The fourth [3,1]Pᵉ level of four electrons on a many-valley donor of charge 18, by projecting the repulsion

In an isotropic effective-mass model, four electrons with spin and valley labels are bound to a fixed charge Z = 18. In the continuum and in effective hartree, H = Σᵢ(pᵢ²/2 − 18/rᵢ) + Σᵢ<ⱼ 1/rᵢⱼ. The sector [3,1]Pᵉ has an orbital function of Young symmetry [3,1] (three electrons can share an orbital, but not four), L = 1 and even parity, with multiplets at E₁ ≤ E₂ ≤ …. Enclose E₄.

Bounds and ranges are rounded outwards (lower ends down, upper ends up), with the blocks' levels rounded down. The shares kept and each step's gap come from the printed numbers.

Without repulsion the orbitals lie at −162/n², and [3,1]Pᵉ begins with 1s²2p² at −405; 1s²2p3p (two levels) at −382.5; 1s²2p4p (two levels) at −374.625. So E₄ ≥ −374.625. As Z → ∞ the fourth level becomes 1s²2p4p. The hydrogenic Slater integrals of 1s²2p4p, in units of Z, are F⁰ = 5/8 for 1s²; F⁰ = 59/243, G¹ = 112/2187 for 1s2p; F⁰ = 120149/1953125, G¹ = 270144/48828125 for 1s4p; F⁰ = 1457/26244, F² = 65/6561, G⁰ = 560/177147, G² = 2128/531441 for 2p4p.

For a projector P on pair functions, Cauchy–Schwarz gives 1/r₁₂ ≥ P(P r₁₂ P)⁻¹P (Bazley). With a single function this replaces ⟨1/r₁₂⟩ by 1/⟨r₁₂⟩. At Z = 18 the six pairs of 1s²2p4p [3,1]Pᵉ are:
pair | number | ⟨1/r₁₂⟩ | ⟨r₁₂⟩ | share kept
1s² [2]S | 1 | F⁰ = 11.25 | 0.1215 | 73%
1s2p [1,1]P° | 1.4902 | F⁰ − G¹/3 = 4.063 | 0.2990 | 82%
1s2p [2]P° | 0.5098 | F⁰ + G¹/3 = 4.678 | 0.2838 | 75%
1s4p [1,1]P° | 0.2504 | F⁰ − G¹/3 = 1.074 | 1.282 | 73%
1s4p [2]P° | 1.7496 | F⁰ + G¹/3 = 1.140 | 1.281 | 68%
2p4p [1,1]Pᵉ | 0.2594 | F⁰ − F²/5 + G⁰ − G²/5 = 1.006 | 1.313 | 76%
2p4p [2]Pᵉ | 0.7406 | F⁰ − F²/5 − G⁰ + G²/5 = 0.9212 | 1.317 | 82%
Summed over pairs, that keeps 17.3 of a repulsion of 22.9.

Let P cover all pairs from 1s, 2p–4p, so that an electron outside this set feels no repulsion. Lower all omitted orbitals of each l to the first of them, written for instance ≥5p (Fox). This comparison Hamiltonian splits into blocks. The inner block, with all four in the set, has 72 states, starting at −379.546, −362.567, −362.170 and −356.668. The others have infinitely degenerate levels. Here are the lowest few, one for each symmetry of the core, which is named by its largest component:
1s²2p [2,1]P° + ≥5p: −349.117 − 162/25 ≥ −355.597
1s²2p [3]P° + ≥5p: −348.781 − 162/25 ≥ −355.261
1s² [2]S + ≥3d, ≥3d: −315.720 − 162/9 − 162/9 ≥ −351.720
No such block undercuts −356.668, so E₄ ≥ −356.668.

Next we add hydrogenic shells or compact orbitals r^(l+j) exp(−36r), j = 0, 1, …, whose one-electron levels are also replaced by lower bounds. Compact (1,1) means one s and one p in all. At each step E₄ lies above the lesser of the two block columns, and below full CI in the same orbitals, all verified in interval arithmetic. Gaps are relative to 22.188, the best CI energy's rise above −374.625, and times leave out the integrals and the other moves.
step | added | states | inner block's fourth level | lowest other block | CI | gap | seconds | other moves tried, and their gaps
1 | 1s, 2p–4p | 72 | −356.668 | [2,1]P° + ≥5p at −355.597 | −351.392 | 24% | 0.2 | –
2 | compact (1,1) | 250 | −354.374 | [2,1]P° + ≥5p at −353.320 | −351.493 | 13% | 0.2 | 5p: 20%
3 | compact (2,2,1) | 1021 | −353.606 | [2,1]P° + ≥5p at −352.586 | −351.649 | 8.8% | 0.4 | 5p: 9.6%
4 | 5p | 1763 | −353.493 | [2,1]P° + ≥6p at −350.587 | −352.249 | 5.6% | 0.6 | compact (3,3,2,1): 6.7%; 3d: 8.7%
5 | compact (3,3,2,1) | 6316 | −353.144 | [2,1]P° + ≥6p at −350.284 | −352.322 | 3.7% | 2.0 | 6p: 5.2%; 3d: 5.5%
6 | compact (5,4,3,2) | 19357 | −352.968 | [2,1]P° + ≥6p at −350.145 | −352.370 | 2.7% | 6.2 | 6p: 3.3%; 3d: 3.6%
7 | 6p | 24885 | −352.932 | [2]S + ≥3d, ≥3d at −349.115 | −352.413 | 2.3% | 7.1 | 3d: 2.6%
8 | 7p | 31607 | −352.915 | [2]S + ≥3d, ≥3d at −349.115 | −352.429 | 2.2% | 9.4 | 3d: 2.3%
9 | 8p | 39712 | −352.905 | [2]S + ≥3d, ≥3d at −349.115 | −352.437 | 2.1% | 9.7 | 3d: 2.1%
Thus −352.905 ≤ E₄ ≤ −352.437, from step 9.

These diagnostics are uncertified, and use unrounded values. The last CI state's repulsion of 21.4 comes mainly from the pair symmetries below. The fourth column is the share that the projection misses in each step's own CI state. The last is how far the fourth inner level, whichever state that then is, falls if this symmetry's repulsion is dropped.
symmetry | pairs | repulsion | missed at steps 1–9 | fall
[2]S | 1.00 | 10.9 | 26%, 6.5%, 3.3%, 3.3%, 2.4%, 1.9%, 1.9%, 1.9%, 1.9% | 10.9
[1,1]P° | 1.75 | 5.79 | 13%, 8.7%, 4.3%, 3.2%, 1.3%, 0.60%, 0.57%, 0.56%, 0.55% | 5.81
[2]P° | 2.25 | 3.89 | 26%, 17%, 8.8%, 4.8%, 2.4%, 1.6%, 1.4%, 1.4%, 1.3% | 8.65
[2]Pᵉ | 0.75 | 0.590 | 16%, 15%, 12%, 3.7%, 3.1%, 2.7%, 2.3%, 2.2%, 2.1% | 0.695
[1,1]Pᵉ | 0.25 | 0.217 | 25%, 22%, 16%, 5.9%, 3.9%, 2.7%, 2.4%, 2.2%, 2.2% | 0.511
In all 0.31 is missed, 67% of it in [2]S pairs, against a last gap of 0.468. Traces aside, the CI state (in brackets, the inner block's) has 2.000 (2.000) s and 2.000 (2.000) p electrons, and in unscreened orbitals it includes 80% (85%) 1s²2p4p, 13% (8.7%) 1s²2p5p, 3.6% (2.9%) 1s²2p3p and 1.0% (0.59%) 1s²2p6p.

A core with L = 0 and even parity can't couple with a free electron to Pᵉ. The [3,1]Pᵉ continuum starts at the lowest [2,1]P° level of three electrons, which a separate calculation puts in [−345.35, −345.34]. So E₄ is bound by 7.08 to 7.57. Step 9's other eigenvalues put E₁ in [−374.815, −374.205], E₂ in [−358.635, −358.145] and E₃ in [−357.989, −357.424]. With the inner block's next level in place of its fourth, the lower bound on E₅ first clears −352.437 at step 6, with −352.353, and reaches −352.289 at step 9, which proves E₅ − E₄ ≥ 0.148.

Beyond first order, Δ = E₄ + (37/32)Z² − 1.27206Z lies in [−1.178, −0.709]. Projection and CI at other charges give:
Z = 6 (1s, 2p–7p, 3d + 14 compact): E₄ in [−34.870, −34.775], Δ in [−0.878, −0.782]
Z = 10 (1s, 2p–7p, 3d + 14 compact): E₄ in [−103.871, −103.658], Δ in [−0.967, −0.753]